# A lower bound from local energies: one C–N π bond and two lone pairs of formaldoxime

Formaldoxime (CH₃NO, SMILES C=NO). Bond lengths in Å: C–N 1.26. We keep 6 electrons in 4 atom-centred combinations of RHF/6-31G* orbitals, and freeze the other 18. They are 1 = sp(N), 2 = p(O), 3 = p(C), 4 = p(N). Only the Coulomb integrals (pp|qq) and the larger exchange integrals (pq|pq) are kept, and the mean field of the others is included in h. Off-diagonal elements of h that are smaller than 30 millihartree are dropped.

H = Σ h_pq E_pq + ½ Σ (pq|rs) (E_pq E_rs − δ_qr E_ps), where E_pq = a†_p↑ a_q↑ + a†_p↓ a_q↓. It is defined by these rounded integrals, in units of 5 millihartree, with h_pq = h_qp and (pq|rs) = (qp|rs) = (rs|pq). Any others are zero.
h11 = −592, h22 = −499, h33 = −368, h44 = −564, h24 = −23, h34 = −32
(11|11) = 155, (11|22) = 63, (11|33) = 64, (11|44) = 131, (22|22) = 157, (22|33) = 45, (22|44) = 69, (33|33) = 122, (33|44) = 72, (44|44) = 149
(14|14) = 16

Proved bounds are rounded outwards, and the gaps between them come from the printed numbers. Means, estimates and other approximate numbers below are rounded one at a time, so a list of them can miss its exact total in the last digit, and one that shows as zero may just be small. The bounds and gains that are used to compare choices come from unrounded coefficients, so a proof with rounded ones can differ from them. Choices that are combined are tuned again together, so their gains do not simply add.

The aim is to bound the lowest energy E with three up and three down electrons from below, using only a guess at the sizes of the ground state's amplitudes.

## A trial state

For an upper bound use a Gutzwiller state ψ. Start from the determinant with these molecular orbitals, given as unnormalized combinations of orbitals 1 to 4:
two electrons in each of (1, 0, 0, 0), (0, 5, −1, 0) and (0, 0, 5, 4)
Expand it in occupations of the original orbitals, and multiply each term by g_p for every doubly occupied p, with g = (1, 0.6, 0.4, 0.9).
Let z1 be the number of electrons in orbital 1 minus one, m1 its up electrons minus its down electrons, and so on. Summing exactly over the determinants of ψ gives, after rounding,
⟨z⟩ ≈ (1.00, 0.95, −0.08, 0.13)
⟨z²⟩ ≈ (1.00, 0.95, 0.28, 0.30)
The off-diagonal elements of h contribute −64.635 to its energy and the rest of H −1856.617, both rounded up, so E ≤ −1921.25.

## One square for each pair of determinants

Choose any positive number u_I for each determinant I. If H connects I and J by the element t, take the vector v = u_J |I⟩ ± u_I |J⟩, with the sign of t. The nonnegative operator |t| v v†/(u_I u_J) has that same element, and has |t| u_J/u_I and |t| u_I/u_J on its diagonal. Subtracting one of these for every such pair leaves a diagonal operator, with the values
e_I = H_II − Σ_J |H_IJ| u_J/u_I, summed over J ≠ I.
So E is at least the lowest of these local energies, which is Barta's inequality. The off-diagonal elements of H are the h_pq, for an electron that moves between p and q, and the exchange integrals (pq|pq), for two opposite spins that change places or a pair that moves. Measure the local energies from −1876, the lowest H_II, and write a determinant by what each orbital holds.

Taking every u = 1 gives Gershgorin's bound.

The lowest local energies are those of these determinants, and of any with the same sum:
|22↑↓⟩: 0 − 2·32 − 23 = −87
|2202⟩: 47 − 2·32 = −17
|2220⟩: 80 − 2·32 − 2·23 − 16 = −46
So E ≥ −1876 − 87 = −1963. The mean local energy, weighted by u², is about 37.94.
That mean is the energy of u itself when the signs are ignored, so no choice of u can give a bound above it.

## Improving the guess

Raising u for a determinant raises its own local energy and lowers its neighbours'. So u should grow where the local energy is lowest. Take u to be a product of factors g^f, like a Jastrow factor, where each f is a simple function of the occupations. These are the families to try:
- each orbital's charge: z1, z2, z3, z4
- Gutzwiller factors: z1², z2², z3², z4²
- spins across the strong hops: m2 m4, m3 m4
- charges across the strong hops: z2 z4, z3 z4
- both ends of a strong hop charged: z2² z4², z3² z4²
- other pairs of charges: z1 z2, z1 z3, z1 z4, z2 z3
- other coupled spins: m1 m4
A family is promising if it accounts for much of the variation in the local energy. So each round shows the share of its variance, weighted by u², that a least-squares fit gains from the family. But the bound depends only on the lowest local energies, so a family helps only if it tells those determinants from their neighbours. The last column is the lowest local energy with that family added, when all the g are tuned to make it highest (computed, not proved). We take the best by that column, for up to four rounds. After each choice we tune the g with a preference for values near 1, round them, and then adjust them in steps of 0.01 to raise the bound. That preference, as well as the rounding, can leave the bound below the value in the table.

## Round 1

| family | share of the variance | lowest local energy |
| --- | --- | --- |
| each orbital's charge | 86% | −68.8 |
| Gutzwiller factors | 49% | −48.9 |
| spins across the strong hops | 32% | −56.8 |
| charges across the strong hops | 62% | −68.4 |
| both ends of a strong hop charged | 31% | −74.0 |
| other pairs of charges | 82% | −68.6 |
| other coupled spins | 0% | −87.0 |

Take Gutzwiller factors. Tuning, rounding and adjusting the g gives
u = 3.18^(z2²) · 0.83^(z3²) · 0.81^(z4²)

The lowest local energies are those of these determinants, and of any with the same sum, where the ratios are shown rounded:
|22↑↓⟩: 0 − 64·0.6723 − 23·0.2547 ≈ −48.89
|2↑↓2⟩: 74 − 23·3.9259 − 32·1.0247 ≈ −49.09
|2220⟩: 80 − 64·1.4874 − 46·0.3882 − 16·1.0000 ≈ −49.05
So E ≥ −1876 − 49.09 = −1925.09. The mean local energy, weighted by u², is about 20.90.

## Round 2

| family | share of the variance | lowest local energy |
| --- | --- | --- |
| each orbital's charge | 63% | −45.6 |
| spins across the strong hops | 0% | −48.9 |
| charges across the strong hops | 59% | −46.3 |
| both ends of a strong hop charged | 0% | −48.9 |
| other pairs of charges | 59% | −45.6 |
| other coupled spins | 0% | −48.9 |

Take each orbital's charge. Tuning, rounding and adjusting the g gives
u = 1.34^(z2²) · 0.67^(z3²) · 0.94^(z4²) · 1.71^(z1) · 1.8^(z2) · 0.55^(z3) · 0.6^(z4)

The lowest local energies are those of these determinants, and of any with the same sum, where the ratios are shown rounded:
|22↑↓⟩: 0 − 32·0.6871 − 32·0.5773 − 23·0.2338 ≈ −45.84
|2202⟩: 47 − 64·1.4555 ≈ −46.15
|2↑↓2⟩: 74 − 23·4.277 − 32·0.653 ≈ −45.27
So E ≥ −1876 − 46.16 = −1922.16. The mean local energy, weighted by u², is about −38.27.

## Round 3

| family | share of the variance | lowest local energy |
| --- | --- | --- |
| spins across the strong hops | 1% | −45.6 |
| charges across the strong hops | 1% | −45.6 |
| both ends of a strong hop charged | 1% | −45.6 |
| other pairs of charges | 1% | −45.6 |
| other coupled spins | 0% | −45.6 |

None of these beats the previous table's best by more than 2 millihartree, so stop.

## Where the slack is

The bound is about 0.91 below the upper bound. In ψ the squares account for 0.50 of that, and local energies above the lowest for 0.40. Rounding accounts for the remaining 0.01. A perfect u would give about −1921.56 (computed, not proved), which is the lowest energy if every off-diagonal element of H is made negative. That is E itself, to these digits, so the fermions' signs cost nothing here.

## Result

So −1922.16 ≤ E ≤ −1921.25 is proved for this Hamiltonian. The window is 0.91 wide (about 4.5 millihartree). Diagonalizing in floating point gives E ≈ −1921.56, which isn't part of the proof.